Testing second-order perturbation theory for a Coulomb-plus-quadratic potential in two dimensions

(a) A particle in two dimensions has H = −∇² + V with V = r²/2 − 6/r (ħ²/2m = 1). E₀ is its lowest energy with angular momentum ℓ = 1. Let C be the energy through second order in P = r²/2. First order is too high and the second-order term is negative, which suggests E₀ ≥ C. Prove or refute this.
(b) As in (a), with V = r² − 6/r and P = r².

Bounds are rounded outwards (lower ones down, upper ones up), and in the proof C is rounded towards E₀. Gaps and percentages come from the rounded numbers as printed.

(a) Writing ψ = re^(iθ)f(r) makes f a radial function in 4 dimensions, with ∇²f = f″ + 3f′/r and weight r³.

Without P the state is φ = e^(−2r), at energy −4. Averaging over the normalized φ², ⟨rⁿ⁺¹⟩/⟨rⁿ⟩ = (n + 4)/4, so ⟨r²⟩ = 5/4, ⟨r³⟩ = 15/8, ⟨r⁴⟩ = 105/32 and ⟨r⁵⟩ = 105/16. Then the first order is ⟨r²/2⟩ = 5/8. The correction gφ solves −∇²g + 4g′ = 5/8 − r²/2, and matching powers gives g = −r³/24 − 5r²/64. The second order is
  ⟨g(P − 5/8)⟩ = ⟨−r⁵/48 − 5r⁴/128 + 5r³/192 + 25r²/512⟩ = −35/256 − 525/4096 + 25/512 + 125/2048 = −635/4096
so C = −4 + 5/8 − 635/4096 = −14459/4096 < −3.5300.

For real W(r), integrating ‖f′ + Wf‖² by parts gives H = A†A + U, with A = d/dr + W and U = V + div W − W², where div W = W′ + 3W/r (it is enough to treat f that vanish near r = 0). As A†A ≥ 0, E₀ ≥ inf U, and a number lies under U if the difference can be written with no negative term. With W = kr + b + a/r, U = (1/2 − k²)r² − 2bkr − 2ak − b² + 4k + (−2ab + 3b − 6)/r + (2a − a²)/r², and inf U is largest near a = 0.0209, b = 1.91 and k = 0.295. For W = 7r/24 + 23/12 + 1/(48r),
  div W = 7/6 + 23/(4r) + 1/(24r²) and W² = 49r²/576 + 161r/144 + 2123/576 + 23/(288r) + 1/(2304r²)
  U = 239r²/576 − 161r/144 − 1451/576 − 95/(288r) + 95/(2304r²)
  r²(U + 141/40) = 239r⁴/576 − 161r³/144 + 2897r²/2880 − 95r/288 + 95/2304 = (239/576)(r² − 322r/239 + 3/10)² + 65r²/17208 + r/180 + 7/1800 ≥ 0
so E₀ ≥ −141/40 = −3.525. That exceeds C, so the claim is true here.

Upper bound. The mean energy of any trial state is at least E₀. The state f = e^(−ar) has ⟨rⁿ⁺¹⟩/⟨rⁿ⟩ = (n + 4)/(2a), and kinetic energy a². So ⟨H⟩ = a² + 5/(2a²) − 4a, which has a minimum near a = 2.23, and a = 9/4 gives E₀ ≤ 81/16 + 40/81 − 9 = −4463/1296 < −3.4436.

A more flexible state does better. Take f = (1 + 11r/12)φ with φ = e^(−11r/4), so that f′/φ = −121r/48 − 11/6. Averaging over the normalized φ², ⟨rⁿ⁺¹⟩/⟨rⁿ⟩ = 2(n + 4)/11, so ⟨1/r⟩ = 11/6, ⟨r⟩ = 8/11, ⟨r²⟩ = 80/121, ⟨r³⟩ = 960/1331 and ⟨r⁴⟩ = 13440/14641. Then
  norm = ⟨121r²/144 + 11r/6 + 1⟩ = 5/9 + 4/3 + 1 = 26/9
  kinetic = ⟨14641r²/2304 + 1331r/144 + 121/36⟩ = 605/144 + 121/18 + 121/36 = 2057/144
  potential = ⟨121r⁴/288 + 11r³/12 + r²/2 − 121r/24 − 11 − 6/r⟩ = 140/363 + 80/121 + 40/121 − 11/3 − 11 − 11 = −2939/121
and E₀ ≤ (2057/144 − 2939/121)/(26/9) < −3.4631.

So −3.5250 ≤ E₀ ≤ −3.4631, a gap of 1.3% of the kinetic energy (4.89). Numerically (uncertified) E₀ ≈ −3.46663. On the same scale the lower bound misses it by 1.2%, and the upper bounds −3.4436 and −3.4631 by 0.47% and 0.072%. C ≈ −3.53003 lies below the numerical E₀ by 1.3% of that scale.

(b) Without P the state is φ = e^(−2r), at energy −4. Averaging over the normalized φ², ⟨rⁿ⁺¹⟩/⟨rⁿ⟩ = (n + 4)/4, so ⟨r²⟩ = 5/4, ⟨r³⟩ = 15/8, ⟨r⁴⟩ = 105/32 and ⟨r⁵⟩ = 105/16. Then the first order is ⟨r²⟩ = 5/4. The correction gφ solves −∇²g + 4g′ = 5/4 − r², and matching powers gives g = −r³/12 − 5r²/32. The second order is
  ⟨g(P − 5/4)⟩ = ⟨−r⁵/12 − 5r⁴/32 + 5r³/48 + 25r²/128⟩ = −35/64 − 525/1024 + 25/128 + 125/512 = −635/1024
so C = −4 + 5/4 − 635/1024 = −3451/1024 < −3.370.

With W = br + a, U = (1 − b²)r² − 2abr + 4b − a² + (3a − 6)/r, and inf U is largest near a = 2.00 and b = 0.372. For W = r/3 + 2,
  div W = 4/3 + 6/r and W² = r²/9 + 4r/3 + 4
  U = 8r²/9 − 4r/3 − 8/3
  U + 19/6 = 8r²/9 − 4r/3 + 1/2 = (8/9)(r − 3/4)² ≥ 0
so E₀ ≥ −19/6 > −3.167. That exceeds C, so the claim is true here.

Upper bound. The state f = e^(−ar) has ⟨rⁿ⁺¹⟩/⟨rⁿ⟩ = (n + 4)/(2a), and kinetic energy a². So ⟨H⟩ = a² + 5/a² − 4a, which has a minimum near a = 2.37, and a = 5/2 gives E₀ ≤ 25/4 + 4/5 − 10 = −59/20 = −2.95.

A more flexible state does better. Take f = (1 + 3r/2)φ with φ = e^(−3r), so that f′/φ = −9r/2 − 3/2. Averaging over the normalized φ², ⟨rⁿ⁺¹⟩/⟨rⁿ⟩ = (n + 4)/6, so ⟨1/r⟩ = 2, ⟨r⟩ = 2/3, ⟨r²⟩ = 5/9, ⟨r³⟩ = 5/9 and ⟨r⁴⟩ = 35/54. Then
  norm = ⟨9r²/4 + 3r + 1⟩ = 5/4 + 2 + 1 = 17/4
  kinetic = ⟨81r²/4 + 27r/2 + 9/4⟩ = 45/4 + 9 + 9/4 = 45/2
  potential = ⟨9r⁴/4 + 3r³ + r² − 27r/2 − 18 − 6/r⟩ = 35/24 + 5/3 + 5/9 − 9 − 18 − 12 = −2543/72
and E₀ ≤ (45/2 − 2543/72)/(17/4) = −923/306 < −3.016.

So −3.167 ≤ E₀ ≤ −3.016, a gap of 2.8% of the kinetic energy (5.49). Numerically (uncertified) E₀ ≈ −3.0279. On the same scale the lower bound misses it by 2.5%, and the upper bounds −2.950 and −3.016 by 1.4% and 0.22%. C ≈ −3.3701 lies below the numerical E₀ by 6.2% of that scale.